Temple and Schur bounds for Fe₄ as a three-armed star

All 4 sites are Fe³⁺ (s = 5/2). H = Σ J Sᵢ·Sⱼ over 3 bonds (model values, cm⁻¹):
J = 60 on 1–2, 1–3
J = 45 on 1–4
Bound E(S), the lowest energy of total spin S, and find the ground state's spin.

Bounds are rounded outwards (lower ones down, upper ones up), and the squared elements w and the terms of Schur's sum are rounded up. Errors and differences come from the printed numbers.

With S(…) summing spins, H is H₀ = 60 S₁·S(2,3,4) plus V = −15 S₁·S₄. If S(2,4) and S(2,3,4) have spins a and b, H₀ has Kambe's levels ε = −30 b(b+1) + 30 S(S+1) − 262.5. Also −15 S₁·S₄ ≥ −15×(5/2)×(5/2) = −93.75.

By Weyl, a sector's nth level is at least its nth ε − 93.75; ρ is this bound for n = 2. Its first Kambe state has ⟨H⟩ = η ≥ E, where each bond of V adds J × projection factors × the dot product of the groups it joins. V's squared elements w to other states follow from 6j symbols, and only nonzero ones are listed. Temple gives E ≥ η − Σw/(ρ − η) if η < ρ. The Schur complement gives E ≥ L if L < ρ and Σ w/(ε − 93.75 − L) ≤ η − L.

S = 5, 21 multiplets: (a, b) = (5, 15/2) at ε = −1275, (4, 13/2) at −825, (5, 13/2) at −825, (3, 11/2) at −435, …
  η = −1275 − 15×(1/3)×(−85/4) = −1168.75, and ρ = −918.75.
  To (4, 13/2) at −825: w = 15²×50/21 < 535.8
  To (5, 13/2) at −825: w = 15²×50/63 < 178.6
  Temple: E ≥ −1168.75 − 714.4/250 ≥ −1171.61.
  Schur: L = −1171.58 works, as 535.8/252.83 + 178.6/252.83 ≤ 2.12 + 0.707 = 2.827 ≤ 2.83.

S = 4, 24 multiplets: (a, b) = (4, 13/2) at ε = −1125, (5, 13/2) at −1125, (3, 11/2) at −735, (4, 11/2) at −735, …
  η = −1125 − 15×(4/13)×(−75/4) = −13500/13, between −1038.462 and −1038.461. The lowest ε is degenerate, so Weyl's E ≥ −1218.75 stands.

S = 3, 24 multiplets: (a, b) = (3, 11/2) at ε = −975, (4, 11/2) at −975, (5, 11/2) at −975, (2, 9/2) at −645, …
  η = −975 − 15×(3/11)×(−65/4) = −39975/44, between −908.523 and −908.522. The lowest ε is degenerate, so Weyl's E ≥ −1068.75 stands.

Diagonalization certifies −1170.53286 ≤ E(5) ≤ −1170.53285. Errors from that upper end, relative to η − E ≈ −1168.75 + 1170.53285 = 1.78285, with Schur and Ritz keeping the lowest Kambe states exactly:
  Weyl: ≥ −1368.75 (11118%)
  Temple: ≥ −1171.61 (60%)
  1 state: ≥ −1171.58 (59%), ≤ −1168.75 (100%)
  3 states: ≥ −1170.5353 (0.14%), ≤ −1170.519 (0.78%)
  6 states: ≥ −1170.53287 (<0.01%), ≤ −1170.53279 (<0.01%)

For other spins Weyl gives E(6) ≥ −1008.75 from (5, 15/2), E(2) ≥ −918.75 from (2, 9/2), E(1) ≥ −768.75 from (1, 7/2), and no less for the rest. That leaves S = 4 and 5 open. With every sector diagonalized, E(5) ≤ −1170.53285 and any other spin has E ≥ −1049.127, so 5 is lowest, by at least 121.40585 cm⁻¹.